Ground state of 26 particles with the Yukawa repulsion exp(−2r)/r in a 2D quartic trap

26 identical classical particles move in 2 dimensions, each with the energy U = ρ⁴/4 at distance ρ from the centre. Each of the 325 pairs adds v = exp(−2r)/r, with r the straight-line distance. Enclose the lowest energy E₀ over all configurations.

Bounds are rounded outwards (lower ones down, upper ones up). Gaps come from the printed bounds, and shares of the gap are rounded so that they add up.

The tangent in r² at r = 1.57 gives v ≥ 0.084635 − 0.023152r² (rounded outwards). As Σ_pairs r² ≤ 26 Σρ², each particle is left with U − 0.601952ρ² ≥ −0.36235, and E₀ ≥ 18.0. A regular 26-gon at ρ = 1.43 has the distances 0.345, 0.684, 1.014, 1.329, 1.625, 1.897, 2.141, 2.354, 2.532, 2.674, 2.777, 2.839, 2.86. Unrounded, they give v = 1.456, 0.3717, 0.1297, 0.05272, 0.02388, 0.01188, 0.006457, 0.003835, 0.002494, 0.001779, 0.001395, 0.001204, 0.001147, with U = 1.0454, so E₀ ≤ 80.9.

The best of 600 numerical descents (one mirror line), with its particles grouped by ρ, and with distances and energies from the unrounded positions:
particles | ρ | azimuths φ (°) | nearest r | ΣU | Σv within
3 | 0.373 | 76 197 316 | 0.635 | 0.0146 | 1.2734
9 | 0.86 to 0.98 | 16 56 97 137 177 217 256 295 336 | 0.59 to 0.63 | 1.7619 | 4.8519
14 | 1.49 to 1.56 | 0 25 50 76 103 128 153 178 204 231 256 281 309 334 | 0.59 to 0.69 | 18.9932 | 6.3024
Pairs between rows add 5.5942 (1 with 2), 1.5773 (1 with 3), 11.4995 (2 with 3). The total, verified and rounded up, gives E₀ ≤ 51.869.

Let K(x, x′) = Σ_m K_m(ρ, ρ′) cos m(φ − φ′). If each K_m is a positive semidefinite form in a few functions of ρ, then Σ_ij K, with i = j included, is a sum of squares. Subtracting it and sharing the one-body terms among the pairs gives E₀ ≥ 325 min [v − 2K(x, x′) + W(x) + W(x′)] with W = [U − K(x, x)]/25. With functions adapted to the trial configuration above, a semidefinite program picks K at sampled positions, and the minimum is then bounded rigorously on small cells, and far out by the growth of U. Its dual, the relaxed optimum, is a pair distribution that no configuration need have. The table gives its (uncertified) particle count and mean ρ in zones cut midway between the rows above. Gaps are relative to 26a|v′(a)| = 26.6, with a = 0.628 the median nearest distance.
functions for m = 0, 1, … | relaxed optimum | lower bound | gap | seconds
4 2 2 1 1 | 2.07 at 0.44, 9.77 at 0.99, 14.16 at 1.38 | 38.9 | 49% | 6.7
5 3 2 2 2 1 1 1 | 5.01 at 0.49, 4.59 at 1.12, 16.4 at 1.38 | 44.98 | 26% | 7.0
6 5 4 4 3 3 2 2 1 1 1 1 | 1.85 at 0.27, 8.1 at 0.82, 16.05 at 1.48 | 50.81 | 4.0% | 9.2
8 7 6 6 5 5 4 4 3 3 3 2 2 2 1 1 1 | 3.05 at 0.38, 8.83 at 0.94, 14.12 at 1.52 | 51.735 | 0.50% | 22
11 9 9 8 8 7 7 6 6 5 5 5 4 4 3 3 3 2 2 2 1 1 1 | 3 at 0.38, 8.9 at 0.94, 14.1 at 1.52 | 51.771 | 0.37% | 35

A harmonic costs nothing on a thin ring where its own sum vanishes. On the trial's largest row, the unrounded angles give Σ_ij cos m(φ − φ′) = 0.004, 0.002, 0.04, 0.003, 0.07, 0.02, 0.0001, 0.03, 0.22, 0.01, 0.51, 0.08, 0.63, 191.14 for m = 1 to 14. Of the best kernel's gap of 0.098 (with shares from unrounded values), 15% is the trial's Σ_ij K, led by m = 9 (4%), m = 5 (4%) and m = 14 (3%). Passing from sampled positions to whole cells loses 64%, and the rest is pairs above the minimum.

The number n of particles with ρ < 1.25 is 12 in the trial and 11.9 in the best kernel's relaxed optimum. Once n is fixed, pairs with two, one or no particles there can have separate minima. For n = 12 a new kernel gives 66 × 0.1600752 + 168 × 0.15931289 + 91 × 0.15885136 ≥ 51.785. One more kernel is made for n = 0 to 11 together and one for n = 13 to 26 together (127 s in all), and each n takes the best bound from any kernel, the earlier ones included:
n | E, at least
0 to 9 | 52.026
10 | 51.929
11 | 51.832
12 | 51.785
13 | 51.846
14 | 51.929
15 to 26 | 52.012
Bounds above 51.869 rule out all but n = 11 to 13 for a ground state. In all, 51.785 ≤ E₀ ≤ 51.869, a gap of 0.32% against the tangent's 127%.